Classical Heisenberg spins on the diamond chain, with J₁, J₁′ and J₂′

The infinite diamond chain has sites (0,1) of type A and (1,0), (1,2) of type B, repeated with period (2,0), with metric R² = 3x² + y². Each site has a classical unit vector S in three dimensions, and H = Σ J Sᵢ·Sⱼ, counting each pair once, with couplings labelled by symmetry class.

class | R² | example | pairs per site
1 | 4 | (0,1) to (1,0), A–B | 4/3
1′ | 4 | (1,0) to (1,2), B–B | 1/3
2′ | 12 | (0,1) to (2,1), A–A | 1/3

Bound the ground-state energy per site, E₀, for (J₁, J₁′, J₂′) = (−8, −7, 1), (8, 7, 8), (5, 5, 1) and (3, 1, 1).

The Luttinger–Tisza method relaxes |S| = 1 on every site to ⟨|S|²⟩ = 1 on average. The energy is then a quadratic form in Fourier modes, so E₀ ≥ min λ(k), where λ is the lowest eigenvalue of Λ = ½ Σ J e^(ik·r), summed over the separations r from one sublattice to another. Here k·r = ux, and the sublattices are those of (0,1), (1,0) and (1,2). The nonzero upper entries are
Λ₁₁ = J₂′ cos 2u
Λ₁₂ = Λ₁₃ = J₁ cos u
Λ₂₃ = (1/2)J₁′

Symmetric points of the zone, with some exact eigenvalues, are:
k₁ = 0°: −J₁′/2, and two more
k₂ = 90°: −J₂′, −J₁′/2, J₁′/2

For (−8, −7, 1), in terms of each class's mean C = ⟨Sᵢ·Sⱼ⟩, the energy per site is E = −(32/3)C₁ − (7/3)C₁′ + (1/3)C₂′ ≥ −40/3. A squared sum of the spins a, b, c, … of a cluster is never negative, and averaging it over the cluster's symmetry images constrains these means. Brackets give the classes of its pairs.
On the triangle a (1,0), b (0,1), c (2,1) [ab, ac in class 1; bc in 2′], ⟨|b + c − 2a|²⟩ = 6 − 8C₁ + 2C₂′, so L₁ = 3 − 4C₁ + C₂′ ≥ 0. So E + 38/3 = (1/3)L₁ + (28/3)(1 − C₁) + (7/3)(1 − C₁′) ≥ 0.
In floating point, λ = −12.7853, −7/2 at the symmetric points. The least found is −12.7853, at k₁. That is weaker than the bound so far. The eigenvector at 0° would need |S|² = (1.2074, 0.8963, 0.8963) on the sublattices.
Lyons and Kaplan fix ⟨|S|²⟩ on each type of site, so a shift of Λ’s diagonal that sums to zero costs unit spins nothing. Adding 7/3 on A and −7/6 on B lifts the least λ to −38/3, at k₁.
Collinear spins at azimuth k·r + φ on the site at r (one φ for each sublattice), with k = 0°, φ = (0°, 0°, 0°), all at polar angle 90° (as whenever none is given), have C = (1, 1, 1) and E = −38/3. So E₀ = −38/3. Relative to the size of the upper bound, the gaps were 5.3% (bonds) and 0 (squares).

For (8, 7, 8), E = (32/3)C₁ + (7/3)C₁′ + (8/3)C₂′ ≥ −47/3.
On the rhombus a (1,0), b (0,1), c (2,1), d (1,2) [ab, ac, bd, cd in 1; ad in 1′; bc in 2′], ⟨|a + b + c + d|²⟩ = 4 + 8C₁ + 2C₁′ + 2C₂′, so L₂ = 2 + 4C₁ + C₁′ + C₂′ ≥ 0. So E + 17/3 = (8/3)L₂ + (1/3)(1 − C₁′) ≥ 0.
Here λ = −5.7853, −8 at the symmetric points. The least found is −8, at k₂. That is weaker than the bound so far. The eigenvector at 90° would need |S|² = (3, 0, 0) on the sublattices.
Adding 7/3 on A and −7/6 on B lifts the least λ to −17/3, at every k sampled.
Collinear spins with k = 0°, φ = (0°, 180°, 180°) have C = (−1, 1, 1) and E = −17/3. So E₀ = −17/3. The gaps were 176% (bonds) and 0 (squares).

For (5, 5, 1), E = (20/3)C₁ + (5/3)C₁′ + (1/3)C₂′ ≥ −26/3. Better, E + 14/3 = (5/3)L₂ + (4/3)(1 − C₂′) ≥ 0.
Here λ = −5.3607, −5/2 at the symmetric points. The least found is −5.3607, at k₁. That is weaker than the bound so far. The eigenvector at 0° would need |S|² = (1.66, 0.67, 0.67) on the sublattices.
Adding 13/3 on A and −13/6 on B lifts the least λ to −14/3, at every k sampled.
Collinear spins with k = 0°, φ = (0°, 180°, 180°) have C = (−1, 1, 1) and E = −14/3. So E₀ = −14/3. The gaps were 86% (bonds) and 0 (squares).

For (3, 1, 1), E = 4C₁ + (1/3)C₁′ + (1/3)C₂′ ≥ −14/3. Better, E + 10/3 = (1/3)L₂ + (8/3)(1 + C₁) ≥ 0.
Here λ = −7/2, −1 at the symmetric points. The least found is −7/2, at k₁. That is weaker than the bound so far. The eigenvector at 0° would need |S|² = (1.412, 0.794, 0.794) on the sublattices.
Adding 5/3 on A and −5/6 on B lifts the least λ to −10/3, at k₁.
Collinear spins with k = 0°, φ = (0°, 180°, 180°) have C = (−1, 1, 1) and E = −10/3. So E₀ = −10/3. The gaps were 40% (bonds) and 0 (squares).